Ground-state bootstrap of a chain of quartic oscillators

On the whole of ℝ³, with ħ = 1, H = ½(p_x² + p_y² + p_z²) + V and
  V = 0.5(x² + y² + z²) + 0.1(x⁴ + y⁴ + z⁴) + (y² − z²)² + (x − y)².
Bound the ground energy E₀ on both sides.

Bounds, including derived ones, are rounded outwards (lower ones down, upper ones up). Widths, growth factors and percentages come from the printed numbers, and keep two significant digits.

Expanded, V = 0.1x⁴ + 1.1y⁴ − 2y²z² + 1.1z⁴ + 1.5x² − 2xy + 1.5y² + 0.5z². The ground state is invariant under z → −z and (x, y) → (−x, −y). The partial derivatives of V are
  V_x = 0.4x³ + 3x − 2y
  V_y = 4.4y³ − 4yz² − 2x + 3y
  V_z = −4y²z + 4.4z³ + z
Stationarity, ⟨[H, O]⟩ = 0, gives
  O = xp_x: ⟨p_x²⟩ = 0.4⟨x⁴⟩ + 3⟨x²⟩ − 2⟨xy⟩
  O = yp_y: ⟨p_y²⟩ = 4.4⟨y⁴⟩ − 4⟨y²z²⟩ − 2⟨xy⟩ + 3⟨y²⟩
  O = zp_z: ⟨p_z²⟩ = −4⟨y²z²⟩ + 4.4⟨z⁴⟩ + ⟨z²⟩
  O = xp_y − yp_x: −0.4⟨x³y⟩ + 4.4⟨xy³⟩ − 4⟨xyz²⟩ − 2⟨x²⟩ + 2⟨y²⟩ = 0
So E₀ = ⟨ε⟩, with ε = 0.3x⁴ + 3.3y⁴ − 6y²z² + 3.3z⁴ + 3x² − 4xy + 3y² + z².

Every state has ⟨O†O⟩ ≥ 0, and the ground state also has ⟨O†[H, O]⟩ ≥ 0, as O cannot lower its energy. For O = ∂_x + W, with a polynomial W, these are ⟨P⟩ ≥ 0 and ⟨N⟩ ≥ 0, where
  P = xV_x + W² − W_x, N = ½V_xx − 2WV_x + 0.5|∇W|², and likewise in the other variables.

From below:
  O = ∂_x + 1.7x − 0.6y: P₁ = 0.4x⁴ + 5.89x² − 4.04xy + 0.36y² − 1.7
  O = ∂_y − 0.6x + 1.6y: P₂ = 4.4y⁴ − 4y²z² + 0.36x² − 3.92xy + 5.56y² − 1.6
  O = ∂_z + 1.2z: P₃ = −4y²z² + 4.4z⁴ + 2.44z² − 1.2
  ε − 0.5P₁ − 0.5P₂ − 0.5P₃ = 0.1x⁴ + 1.1y⁴ − 2y²z² + 1.1z⁴ − 0.125x² − 0.02xy + 0.04y² − 0.22z² + 2.25
This equals 2.14 + vᵀGv, where the positive pivots of G's Gaussian elimination show that it is a sum of squares:
  v = (z², y², xy, x², 1), G = [1.1, −1, 0, 0, −0.11; −1, 1.1, 0, −0.01, 0.02; 0, 0, 0.02, 0, −0.01; 0, −0.01, 0, 0.1, −0.0625; −0.11, 0.02, −0.01, −0.0625, 0.11], pivots ≈ 1.1, 0.19, 0.020, 0.099, 0.016
Hence E₀ ≥ 2.14.

From above:
  O = ∂_x + 1.9x + 0.2y: N₄ = −1.52x⁴ − 0.16x³y − 10.8x² + 6.4xy + 0.8y² + 3.325
  O = ∂_y + 0.2x + 3.3y: N₅ = −1.76xy³ + 1.6xyz² − 29.04y⁴ + 26.4y²z² + 0.8x² + 12xy − 13.2y² − 2z² + 6.965
  O = ∂_z + 3.2z: N₆ = 25.6y²z² − 28.16z⁴ − 2y² + 0.2z² + 5.62
  −ε − 0.3N₄ − 0.2N₅ − 0.2N₆ = 0.156x⁴ + 0.048x³y + 0.352xy³ − 0.32xyz² + 2.508y⁴ − 4.4y²z² + 2.332z⁴ + 0.08x² − 0.32xy − 0.2y² − 0.64z² − 3.5145
This equals −4.1 + vᵀGv:
  v = (z², y², xy, x², 1), G = [2.332, −2.2, −0.16, 0, −0.32; −2.2, 2.508, 0.176, −0.1, −0.1; −0.16, 0.176, 0.2, 0.024, −0.16; 0, −0.1, 0.024, 0.156, 0.04; −0.32, −0.1, −0.16, 0.04, 0.5855], pivots ≈ 2.3, 0.43, 0.19, 0.13, 0.028
Hence E₀ ≤ 4.1.

Give weight 1 to x, y and z and weight 2 to each momentum. Both conditions, for all O up to a total weight, and stationarity, for products of two such O, form a semidefinite program in the moments. Its least and greatest ⟨H⟩ bound E₀, and its duals are checked exactly. The width between the bounds is relative to the zero-point energy, E₀ − min V ≈ 2.57.

constraints | free moments | lower | upper | width | seconds
⟨V⟩ with position moments only | 13 | 0 | none | — | 0.02
weight 2, without ⟨O†[H, O]⟩ ≥ 0 | 12 | 2.17 | none | — | 0.03
weight 2 (13 operators) | 12 | 2.17 | 3.84 | 0.65 | 0.04
weight 3 (32 operators) | 32 | 2.5661 | 2.612 | 0.018 | 0.1
weight 4 (71 operators) | 65 | 2.570000 | 2.57077 | 3.0×10⁻⁴ | 0.8
weight 5 (140 operators) | 129 | 2.57004641 | 2.5700479 | 5.8×10⁻⁷ | 6
weight 6 (259 operators) | 225 | 2.57004653 | 2.57004655 | 7.8×10⁻⁹ | 74

Trial states give E₀ ≤ 2.647 (Hartree product) and E₀ ≤ 2.57004654 (24 oscillator states a variable). The bootstrap's upper bound passes the first at weight 3.

With constraints left out at weight 4, each bound's distance from the opposite end of the best interval, [2.57004653, 2.57004654], grows by the factor in brackets:

restriction | lower | upper
momenta appear in no product | 2.5604 (×210) | 3.65 (×1500)
no O above weight 2 mixes variables | 2.5612 (×190) | 2.611 (×57)
⟨O†O⟩ only without momenta | 2.37 (×4300) | 2.646 (×100)
⟨O†O⟩ only to weight 3 | 2.5671 (×63) | 2.583 (×18)
no O of weight 4 acts on x | 2.569949 (×2.1) | 2.5716 (×2.1)

The same constraints bound other means. The further columns are uncertified.

mean of | certified at weight 4 | a loose optimum at weight 2, without ⟨O†[H, O]⟩ ≥ 0 | Hartree product state
x² | [0.30650, 0.30661] | 0.3507 | 0.27
y² | [0.25467, 0.25512] | 0.37 | 0.23
z² | [0.2821, 0.2833] | 0.42 | 0.28
xy | [0.07504, 0.07527] | 0.14 | 0 within 10⁻⁴
y²z² | [0.08139, 0.08173] | 0.15 | 0.064
x²z² | [0.08776, 0.08812] | 0.15 | 0.076
x⁴ | [0.27581, 0.27601] | 0.1230 | 0.22
p_x² | [0.87969, 0.87975] | 0.83 | 0.91

The loose optimum has ⟨x⁴⟩/⟨x²⟩² = 1.00, as if |x| took a single value, while the true ratio is in [2.933, 2.939]. O = x + 0.71y − 0.02x³ − 0.01x²y − 0.05xy² has zero mean, ⟨O[H, O]⟩ ≤ 0.7136 and ⟨O²⟩ ≥ 0.5141, so E₁ − E₀ ≤ 1.389 (diagonalization gives 1.382). A Gaussian with variances 0.27, 0.23 and 0.26 gives E₀ ≤ 2.6672, above the best upper bound by 3.8% of the zero-point energy.